Local energies for atoms coupled to cavities on an open chain of six sites

The bonds ⟨ij⟩ are 1–2, 2–3, 3–4, 4–5, 5–6. N bosonic excitations hop by −Σ t(bᵢ†bⱼ + bⱼ†bᵢ). On sites 1 and 6 a two-level atom holds at most one, at energy δ, and elsewhere a cavity holds any number, at energy 0. Enclose the lowest eigenvalue E₀ for
  (a) N = 2; t = 1; δ = 4
  (b) N = 2; t = 3 on 2–3, 4–5 and 2 elsewhere; δ = 0

Bounds are rounded outwards (lower ones down, upper ones up). Percentages come from the rounded numbers as printed.

(a) Use the symmetric wavefunction ψ of the N positions, labelled by the sites' occupations. A hop from a site with n bosons then carries a factor n. No off-diagonal element is positive, so by Perron–Frobenius some ground state is nonnegative and has every symmetry. Up to the site permutation (1 6)(2 5)(3 4), the amplitudes (with their weights) are ψ₁ on 110000 (4), ψ₂ on 101000 (4), ψ₃ on 100100 (4), ψ₄ on 100010 (4), ψ₅ on 100001 (2), ψ₆ on 020000 (2), ψ₇ on 011000 (4), ψ₈ on 010100 (4), ψ₉ on 010010 (2), ψ₁₀ on 002000 (2), ψ₁₁ on 001100 (2). The weight w counts the configurations that share an amplitude, times N!/Π nᵢ!. H is symmetric for the squared norm Σ wψ², and ⟨H⟩ = Σ wψ(Hψ)/Σ wψ². On the amplitudes, H acts as
  (Hψ)₁ = 4ψ₁ − ψ₂ − ψ₆
  (Hψ)₂ = −ψ₁ + 4ψ₂ − ψ₃ − ψ₇
  (Hψ)₃ = −ψ₂ + 4ψ₃ − ψ₄ − ψ₈
  (Hψ)₄ = −ψ₃ + 4ψ₄ − ψ₅ − ψ₉
  (Hψ)₅ = −2ψ₄ + 8ψ₅
  (Hψ)₆ = −2ψ₁ − 2ψ₇
  (Hψ)₇ = −ψ₂ − ψ₆ − ψ₈ − ψ₁₀
  (Hψ)₈ = −ψ₃ − ψ₇ − ψ₉ − ψ₁₁
  (Hψ)₉ = −2ψ₄ − 2ψ₈
  (Hψ)₁₀ = −2ψ₇ − 2ψ₁₁
  (Hψ)₁₁ = −2ψ₈ − 2ψ₁₀
The row sums are 2, 1, 1, 1, 6, −4, −4, −4, −4, −4, −4, so E₀ ≥ −4 (Gershgorin).

For any positive ψ, the lowest level is a weighted average of the entry-by-entry ratios Hψ/ψ, as the overlap of ψ with that nonnegative ground state shows. So the least ratio is a lower bound (Barta), while ⟨H⟩ is an upper bound. ψ = (1, 1, 1, 1, 1, 3, 4, 4, 3, 6, 6) gives Hψ = (0, −2, −2, −1, 6, −10, −14, −14, −10, −20, −20), with ratios of about 0, −2, −2, −1, 6, −3.33, −3.5, −3.5, −3.33, −3.33, −3.33. The least gives E₀ ≥ −7/2 = −3.5, and ⟨H⟩ = (−8 − 8 − 4 + 12 − 60 − 224 − 224 − 60 − 240 − 240)/(4 + 4 + 4 + 4 + 2 + 18 + 64 + 64 + 18 + 72 + 72) = −528/163 ≤ −3.2392.

ψ = (2, 3, 3, 2, 1, 9, 13, 13, 9, 19, 19) gives Hψ = (−4, −6, −6, −5, 4, −30, −44, −44, −30, −64, −64), with ratios of about −2, −2, −2, −2.5, 4, −3.33, −3.38, −3.38, −3.33, −3.37, −3.37. The least gives E₀ ≥ −44/13 ≥ −3.3847, and ⟨H⟩ = (−32 − 72 − 72 − 40 + 8 − 540 − 2288 − 2288 − 540 − 2432 − 2432)/(16 + 36 + 36 + 16 + 2 + 162 + 676 + 676 + 162 + 722 + 722) = −5364/1613 ≤ −3.3254.

Hence −3.3847 ≤ E₀ ≤ −3.3254, a gap of 1.8% of the trial energy's depth below the best unsymmetrized configuration (at 0). Numerically (uncertified) E₀ ≈ −3.3388, so the lower bound has 77% of the slack.

(b) Now
  (Hψ)₁ = −3ψ₂ − 2ψ₆
  (Hψ)₂ = −3ψ₁ − 2ψ₃ − 2ψ₇
  (Hψ)₃ = −2ψ₂ − 3ψ₄ − 2ψ₈
  (Hψ)₄ = −3ψ₃ − 2ψ₅ − 2ψ₉
  (Hψ)₅ = −4ψ₄
  (Hψ)₆ = −4ψ₁ − 6ψ₇
  (Hψ)₇ = −2ψ₂ − 3ψ₆ − 2ψ₈ − 3ψ₁₀
  (Hψ)₈ = −2ψ₃ − 2ψ₇ − 3ψ₉ − 3ψ₁₁
  (Hψ)₉ = −4ψ₄ − 6ψ₈
  (Hψ)₁₀ = −6ψ₇ − 4ψ₁₁
  (Hψ)₁₁ = −6ψ₈ − 4ψ₁₀
The row sums are −5, −7, −7, −7, −4, −10, −10, −10, −10, −10, −10, so E₀ ≥ −10.

ψ = (2, 3, 3, 2, 1, 4, 5, 5, 4, 6, 6) gives Hψ = (−17, −22, −22, −19, −8, −38, −46, −46, −38, −54, −54), with ratios of about −8.5, −7.33, −7.33, −9.5, −8, −9.5, −9.2, −9.2, −9.5, −9, −9. The least gives E₀ ≥ −19/2 = −9.5, and ⟨H⟩ = (−136 − 264 − 264 − 152 − 16 − 304 − 920 − 920 − 304 − 648 − 648)/(16 + 36 + 36 + 16 + 2 + 32 + 100 + 100 + 32 + 72 + 72) = −2288/257 ≤ −8.9027.

ψ = (6, 8, 8, 7, 4, 14, 17, 17, 15, 20, 20) gives Hψ = (−52, −68, −71, −62, −28, −126, −152, −155, −130, −182, −182), with ratios of about −8.67, −8.5, −8.875, −8.86, −7, −9, −8.94, −9.12, −8.67, −9.1, −9.1. The least gives E₀ ≥ −155/17 ≥ −9.1177, and ⟨H⟩ = (−1248 − 2176 − 2272 − 1736 − 224 − 3528 − 10336 − 10540 − 3900 − 7280 − 7280)/(144 + 256 + 256 + 196 + 32 + 392 + 1156 + 1156 + 450 + 800 + 800) ≤ −8.9606.

Hence −9.1177 ≤ E₀ ≤ −8.9606, a gap of 1.8% of the trial energy's depth below the best unsymmetrized configuration (at 0). Numerically E₀ ≈ −8.9693, so the lower bound has 94% of the slack.